The order of the low levels of LiH₆⁷⁺ (centred octahedron, R = 1 bohr)

Two electrons move in the continuum around fixed nuclei: Li and H(2) are the poles of a regular octahedron and H(3), H(4), H(5) and H(6) go round its equator, all at a distance R from H(1) at its centre, where R = 1. In atomic units Ĥ = h₁ + h₂ + 1/r₁₂, with h = −∇²/2 − 1/r_H(1) − 3/r_Li − 1/r_H(2) − 1/r_H(3) − 1/r_H(4) − 1/r_H(5) − 1/r_H(6). Energies omit the nuclear repulsion, 5·1/1 + 3/1 + 8·1/1.4142 + 4·3/1.4142 + 2·1/2 + 3/2 ≈ 24.642. The point group is C4v, with H(1) at (0, 0, −0.22), Li at (0, 0, 0.78), H(2) at (0, 0, −1.22) and H(3) at (1.00, 0, −0.22) and the others placed by symmetry. Levels are numbered 1¹A₁, 2¹A₁, … in each sector. How much of their order can be proved?

Bounds are rounded outwards (lower ones down, upper ones up). Gaps come from the printed numbers.

The states of h below −3.26 are counted by the eigenvalues above 1 of its Birman–Schwinger kernel. Expanding that in 1428 Sturmians, with a bound on the rest, shows that eigenvalue number 12 is at most 0.95, so there are only 11: 5×a₁ + 2×e + b₁ + b₂. Gaussian orbitals |i⟩ approximate those, and 2×e + 4×a₁ + b₁ + b₂ more allow for correlation. Bounds on their residuals prove h ≥ Σ eᵢ|i⟩⟨i| − 3.26(1 − P), where P projects on all 21. These are the main ones used below, with their radius about the centre of charge, their mean inverse distance from each kind of centre (which shows where they sit) and their e:

orbital | √⟨r²⟩ | ⟨1/r_H(1)⟩ | ⟨1/r_Li⟩ | ⟨1/r_H(2)⟩ | ⟨1/r_H(3)⟩ | e
1a₁ | 0.849 | 1.24 | 2.70 | 0.57 | 0.78 | −9.063
2a₁ | 0.962 | 1.57 | 1.32 | 0.98 | 0.92 | −6.879
1e | 1.17 | 1.02 | 0.86 | 0.67 | 0.93 | −5.589
3a₁ | 1.41 | 0.97 | 0.83 | 1.41 | 0.72 | −4.536
4a₁ | 1.6 | 0.95 | 0.83 | 0.55 | 0.70 | −4.319
1b₁ | 1.5 | 0.78 | 0.66 | 0.60 | 0.90 | −4.018

Without repulsion a configuration has its bare energy, the sum of its e. A state with an electron outside P is only known to lie above −9.063 − 3.26 = −12.323, a ceiling on every bound from these orbitals. Bazley's projection restores part of the repulsion: by Cauchy–Schwarz, 1/r₁₂ is at least the operator that is (Q r₁₂ Q)⁻¹ on a set Q of configurations and 0 elsewhere, so that replacement lowers every level. Here Q holds all 441 products, and the true Ĥ in the same space gives upper bounds (24 s). Each gap is relative to the level's distance below the one-electron ion at −9.063.

level | leading configuration (uncertified) | its bare energy | lower | upper | gap
1¹A₁ | (1a₁)² 94% | −9.063 − 9.063 = −18.126 | −16.695 | −16.592 | 1.4%
1³A₁ | 1a₁ 2a₁ 99% | −9.063 − 6.879 = −15.942 | −15.150 | −15.137 | 0.21%
2¹A₁ | 1a₁ 2a₁ 92% | −9.063 − 6.879 = −15.942 | −14.788 | −14.679 | 1.9%
1³E | 1a₁ 1e 99% | −9.063 − 5.589 = −14.652 | −13.886 | −13.868 | 0.37%
1¹E | 1a₁ 1e 97% | −9.063 − 5.589 = −14.652 | −13.784 | −13.744 | 0.85%
2³A₁ | 1a₁ 3a₁ 98% | −9.063 − 4.536 = −13.599 | −12.945 | −12.920 | 0.65%
3¹A₁ | 1a₁ 3a₁ 54% | −9.063 − 4.536 = −13.599 | −12.917 | −12.871 | 1.2%
4¹A₁ | (2a₁)² 47% | −6.879 − 6.879 = −13.758 | −12.730 | −12.647 | 2.3%
3³A₁ | 1a₁ 4a₁ 98% | −9.063 − 4.319 = −13.382 | −12.699 | −12.680 | 0.53%
5¹A₁ | 1a₁ 4a₁ 84% | −9.063 − 4.319 = −13.382 | −12.614 | −12.556 | 1.7%
1³B₁ | 1a₁ 1b₁ over 99% | −9.063 − 4.018 = −13.081 | −12.449 | −12.410 | 1.2%
1¹B₁ | 1a₁ 1b₁ 99% | −9.063 − 4.018 = −13.081 | −12.441 | −12.396 | 1.4%

The same calculation puts every other level at −12.323 or above, so exactly 6·1 + 1·2 + 4·3 + 1·6 = 26 states lie lower, counting each level's spin and spatial degeneracy. The proved order is 1¹A₁ < 1³A₁ < 2¹A₁ < 1³E < 1¹E < 2³A₁ < 3¹A₁ < {4¹A₁, 3³A₁} < 5¹A₁ < {1³B₁, 1¹B₁}, with overlapping enclosures in braces.

Separate Temple–Lehmann bounds with correlated Gaussians narrow 1¹A₁ to [−16.600104, −16.599657], 1³A₁ to [−15.138451, −15.137864], 2¹A₁ to [−14.6933, −14.6895] and 1³E to [−13.87309, −13.87119].

Where one configuration makes up at least half of both a triplet and a singlet of the same symmetry, the best of these enclosures test Hund's rule. The means are those of the pure configuration in each spin:

configuration | levels | ⟨r₁₂⟩ | ⟨1/r₁₂⟩ | singlet − triplet | lower level
1a₁ 2a₁ | 1³A₁, 2¹A₁ | 1.38, 1.11 | 0.826, 1.30 | [0.444564, 0.448951] | triplet
1a₁ 1e | 1³E, 1¹E | 1.42, 1.29 | 0.805, 0.973 | [0.08719, 0.12909] | triplet
1a₁ 3a₁ | 2³A₁, 3¹A₁ | 1.74, 1.70 | 0.694, 0.838 | [0.003, 0.074] | triplet
1a₁ 4a₁ | 3³A₁, 5¹A₁ | 1.60, 1.56 | 0.722, 0.859 | [0.066, 0.143] | triplet
1a₁ 1b₁ | 1³B₁, 1¹B₁ | 1.66, 1.65 | 0.679, 0.707 | [−0.031, 0.053] | undecided